³⁵S in the d5/2–s1/2–d3/2 shell model with a surface delta force, spin 1/2

³⁵S is modelled as eight protons and eleven neutrons outside an inert ¹⁶O core, in the finite basis of the orbits 0d5/2, 1s1/2 and 0d3/2 at ε = 0, 0.9 and 5.1 MeV. They interact only through the surface delta force −4πA δ(Ω₁₂), with all radial integrals set to 1 and A = 1.2 MeV for pairs of isospin 0 and 1 MeV for isospin 1. Bound E, the lowest of the 90 levels with spin I = 1/2.

Bounds are rounded outwards (lower ones down, upper ones up). Gaps come from the printed numbers.

Diagonal elements of the interaction V, in MeV:
d5/2–d5/2, J = 0…5: −3.00, −1.95, −0.69, −1.10, −0.29, −1.71
d5/2–s1/2, J = 2, 3: −0.96, −2.40 (T = 0) and −1.20, 0 (T = 1)
d5/2–d3/2, J = 1…4: −4.32, −1.71, −0.89, −1.71 (T = 0) and 0, −0.34, 0, −1.14 (T = 1)
s1/2–s1/2, J = 0, 1: −1.00, −1.20
s1/2–d3/2, J = 1, 2: −2.40, −1.44 (T = 0) and 0, −0.80 (T = 1)
d3/2–d3/2, J = 0…3: −2.00, −1.44, −0.40, −1.44
Between J = 0 pairs in d5/2, s1/2, d3/2, V ≈ [−3.00, −1.73, −2.45; −1.73, −1.00, −1.41; −2.45, −1.41, −2.00].

Average over all determinants of protons (d5/2)⁶ (s1/2)², neutrons (d5/2)⁶ (s1/2)² (d3/2)³. Pair counts times means of the unrounded V, isospin 0 then 1, are 21·(−1.543) + 45·(−0.600) for d5/2–d5/2, 12·(−1.800) + 36·(−0.500) for d5/2–s1/2, 9·(−1.800) + 27·(−0.500) for d5/2–d3/2, 3·(−1.200) + 3·(−1.000) for s1/2–s1/2, 3·(−1.800) + 9·(−0.500) for s1/2–d3/2 and 3·(−0.667) for d3/2–d3/2. With Σε = 18.9, this centroid, taken without regard to spin, is −128.30.

H is the sum over 171 pairs of V + (ε₁ + ε₂)/18, whose lowest eigenvalues, with their (J, T), are at least −6.998 (1, 0), −5.806 (0, 1), −4.041 (3, 0), −3.871 (2, 0) and −3.760 (1, 0). So E ≥ 171·(−6.998) ≥ −1196.66. By Sasaki's bound one pair state holds at most (19 − 1)/2 = 9 pairs, so filling the multiplets gives E ≥ 27·(−6.998) + 27·(−5.806) + 63·(−4.041) + 45·(−3.871) + 9·(−3.760) ≥ −808.33.

Minimizing ⟨H⟩ over two-body density matrices that obey necessary conditions gives a lower bound. Coupled to good angular momentum, the matrix has 63 entries, with ⟨I²⟩ = 3/4 and ⟨T²⟩ ≥ 15/4. D, Q and G require ⟨O†O⟩ ≥ 0 for O = aa, a†a† and a†a, and T1 and T2 require ⟨O†O + OO†⟩ ≥ 0 for a†a†a† and a†a†a, in blocks labelled by the rank and isospin of O. Where a row's optimum clearly violates a block not yet imposed, one is named. The last row gives up isospin averaging, to fix exactly Z = 8 valence protons.
conditions | blocks, largest size | E ≥ | gap | violated eigenvalue | time
D | 10, 5 | −659.62 | 7370% | G(1, 0): −20 | 20 ms
DQ | 20, 5 | −150.60 | 301% | G(1, 0): −0.42 | 30 ms
DG | 22, 8 | −144.86 | 221% | Q(2, 0): −0.21 | 50 ms
DQG | 32, 8 | −137.55 | 119% | T2(3/2, 1/2): −0.10 | 50 ms
+T1 | 45, 22 | −137.55 | 119% | T2(3/2, 1/2): −0.10 | 0.1 s
+T2 | 60, 66 | −135.53 | 91% | – | 1 s
+sharp Z | 64, 130 | −131.88 | 41% | – | 26 s
From above, diagonalization (822 states, 0.4 s) gives −128.96. So −131.88 ≤ E ≤ −128.96 MeV, with the lower bound from the +sharp Z row, whose own certificate isn't printed. Gaps to that upper bound are shares of 7.20 MeV, the depth of V's lowest eigenvalue.

In the trial state, the DQG certificate's squares make up its gap of 8.59 MeV (G 55%, Q 45%). Of its 12 G blocks, these matter most. Listed, from unrounded values, are the lowest eigenvalue at the DQ optimum, the MeV lost if the block is dropped, its squares' value in the trial state, and the main transitions in its leading square.
block | eigenvalue | loss | value | transitions
(1, 0) | −0.42 | 5.0 | 1.66 | 54% d3/2→d5/2, 16% s1/2→s1/2, 13% d5/2→d5/2
(2, 0) | −0.40 | 0.73 | 1.76 | 53% d3/2→d5/2, 22% d3/2→s1/2, 9% s1/2→d3/2
(3, 0) | −0.30 | 0.55 | 0.48 | 46% d3/2→d5/2, 33% d5/2→d5/2, 17% d3/2→d3/2
(2, 1) | −0.01 | 0.12 | 0.77 | 36% d3/2→s1/2, 32% s1/2→d5/2, 22% d3/2→d5/2

The orbits' occupations (uncertified), and the number of pairs in the fullest J = 0 isotriplet:
optimum | d5/2 | s1/2 | d3/2 | pairs
DQ | 10.20 | 3.32 | 5.48 | 5.40
DQG | 10.78 | 3.46 | 4.77 | 3.10
+T1 | 10.78 | 3.46 | 4.77 | 3.10
+T2 | 11.03 | 3.52 | 4.45 | 3.07
diagonalization | 11.14 | 3.03 | 4.83 | 2.85

The lowest level of each of these spins, with the same H, has these two lower bounds and upper bound:
I | DQG | +T2, proton number fixed exactly | E ≤
1/2 | −137.55 | −131.88 | −128.96
3/2 | −136.99 | −131.68 | −131.11
5/2 | −136.03 | −130.88 | −128.33
7/2 | −134.65 | −129.57 | −126.63
9/2 | −132.74 | −127.69 | −125.30
11/2 | −130.21 | −125.22 | −124.28
13/2 | −127.04 | −122.15 | −119.93
These figures can't order I = 1/2 against I = 3/2. Above the I = 3/2 level, I = 5/2 lies at 0.23 to 3.35, I = 7/2 lies at 1.54 to 5.05 and I = 9/2 lies at 3.42 to 6.38 MeV, and I = 11/2 and 13/2 lie above it too.